Stability against breakup of charges (+2, −1, −1, −2, +1) of masses (10, 1.5, 1.5, 1.5, 1) in a plane

Five point charges move in a continuous plane, with H = Σ pᵢ²/2mᵢ + Σᵢ<ⱼ qᵢqⱼ/rᵢⱼ and ħ = 1. Particles 1 to 5 have charges +2, −1, −1, −2, +1 and masses 10, 1.5, 1.5, 1.5, 1. E is the bottom of the spectrum, at zero total momentum, with identical particles symmetric in space. Labels such as 12 name groups of particles. Is there a bound state, and by how much?

All bounds are rounded outwards (lower ones down, upper ones up). Percentages come from the printed numbers and, except the first trial function's, are rounded down.

By the HVZ theorem the continuum starts at the lowest breakup into two fragments. A trial energy proves binding only against lower bounds on those. A fragment with no attraction counts as 0, and a pair with attraction −g/r and ν = 1/mᵢ + 1/mⱼ has −2g²/ν. Triples are bounded below by a verified local energy (Barta) or by their pairs, and quadruples by a splitting into triples. Upper bounds come from Gaussians or from their own breakups. Rounded outwards:
12, 13: g = 2, ν = 23/30, energy [−10.435, −10.434]
14: g = 4, ν = 23/30, energy [−41.740, −41.739]
25, 35: g = 1, ν = 5/3, energy −1.2
45: g = 2, ν = 5/3, energy −4.8
123: [−15.521, −15.466], at least 48% below its pair 12
124, 134: [−41.816, −41.739], not shown to be below its pair 14
125, 135: [−10.451, −10.434], not shown to be below its pair 12
145: [−41.912, −41.739], not shown to be below its pair 14
235: [−1.367, −1.356], at least 13% below its pair 25
245, 345: [−4.808, −4.800], not shown to be below its pair 45
1234: [−41.896, −41.739]
1235: [−15.727, −15.466]
1245, 1345: [−43.638, −42.956]
2345: [−4.808, −4.800]

The breakups, up to symmetry, are:
fragments | their charges | energy
235 + 14 | −1, 0 | [−43.107, −43.095]
1245 + 3 | 0, −1 | [−43.638, −42.956]
124 + 35 | −1, 0 | [−43.016, −42.939]
145 + 23 | +1, −2 | [−41.912, −41.739]
1234 + 5 | −2, +1 | [−41.896, −41.739]
123 + 45 | 0, −1 | [−20.321, −20.266]
1235 + 4 | +1, −2 | [−15.727, −15.466]
245 + 13 | −2, +1 | [−15.243, −15.234]
125 + 34 | +2, −3 | [−10.451, −10.434]
2345 + 1 | −3, +2 | [−4.808, −4.800]
234 + 15 | −4, +3 | 0
The threshold is in [−43.638, −43.095].

A first trial function is exp(−Σ aᵢⱼrᵢⱼ²), with a₁₂ = a₁₃ = 0.072, a₁₄ = 43, a₂₅ = a₃₅ = 0.23, a₄₅ = 0.022 and the rest zero. Its kinetic energy is Σaν ≈ (2 × 0.072 × 23/30 + 43 × 23/30 + 2 × 0.23 × 5/3 + 0.022 × 5/3) ≈ 33.9. Each ⟨1/r⟩ is √(2π/Ω), where Ω is the pair's resistance in a network of conductances aᵢⱼ: Ω₁₂ = Ω₁₃ = 7.717, Ω₁₄ = 0.02325, Ω₁₅ = 7.595, Ω₂₃ = 6.623, Ω₂₄ = Ω₃₄ = 7.734, Ω₂₅ = Ω₃₅ = 3.743, Ω₄₅ = 7.611. The potential energy is −4 × 0.9023 − 4 × 16.44 + 2 × 0.9095 + 0.9740 + 4 × 0.9013 − 2 × 1.296 − 2 × 0.9086 ≈ −67.4. The total, about −33.5, is 23% short of −43.638.

Sums of such Gaussians, symmetrized and with every aᵢⱼ locally optimized as a random search adds terms, under a growing cap on their widths, give in ball arithmetic the upper bounds U. Margins are relative, and rounded down.
Gaussians | U | margin below −43.638 | below −43.095 (no proof) | seconds
1 | −33.8 | −22.6% | −21.6% | 0.1
4 | −42.6 | −2.38% | −1.15% | 0.4
12 | −43.0 | −1.47% | −0.221% | 1.2
35 | −43.087 | −1.27% | −0.0186% | 2.4
100 | −43.160 | −1.10% | 0.150% | 5.9
300 | −43.172 | −1.07% | 0.178% | 28

The best U is 0.077 below the fragments' own upper bound, but two upper bounds prove nothing. Binding stays unproved until 1245 + 3 can be shown to lie above −43.172. A separate splitting of H into triples gives E ≥ −44.70, so the binding energy is at most 1.61.

In the last trial state (⟨1/r⟩ is rounded so as to raise the energy, and ⟨r⟩ is uncertified):
pairs | qᵢqⱼ | ⟨1/r⟩ | ⟨r⟩ | ⟨r⟩ of the pair alone
12, 13 | −2 | 1.4019 | 1.51 | 0.192
14 | −4 | 20.748 | 0.0967 | 0.0958
15 | +2 | 1.2963 | 1.39 | –
23 | +1 | 0.82647 | 1.81 | –
24, 34 | +2 | 1.2884 | 1.51 | –
25, 35 | −1 | 1.8169 | 1.22 | 0.833
45 | −2 | 1.3411 | 1.39 | 0.417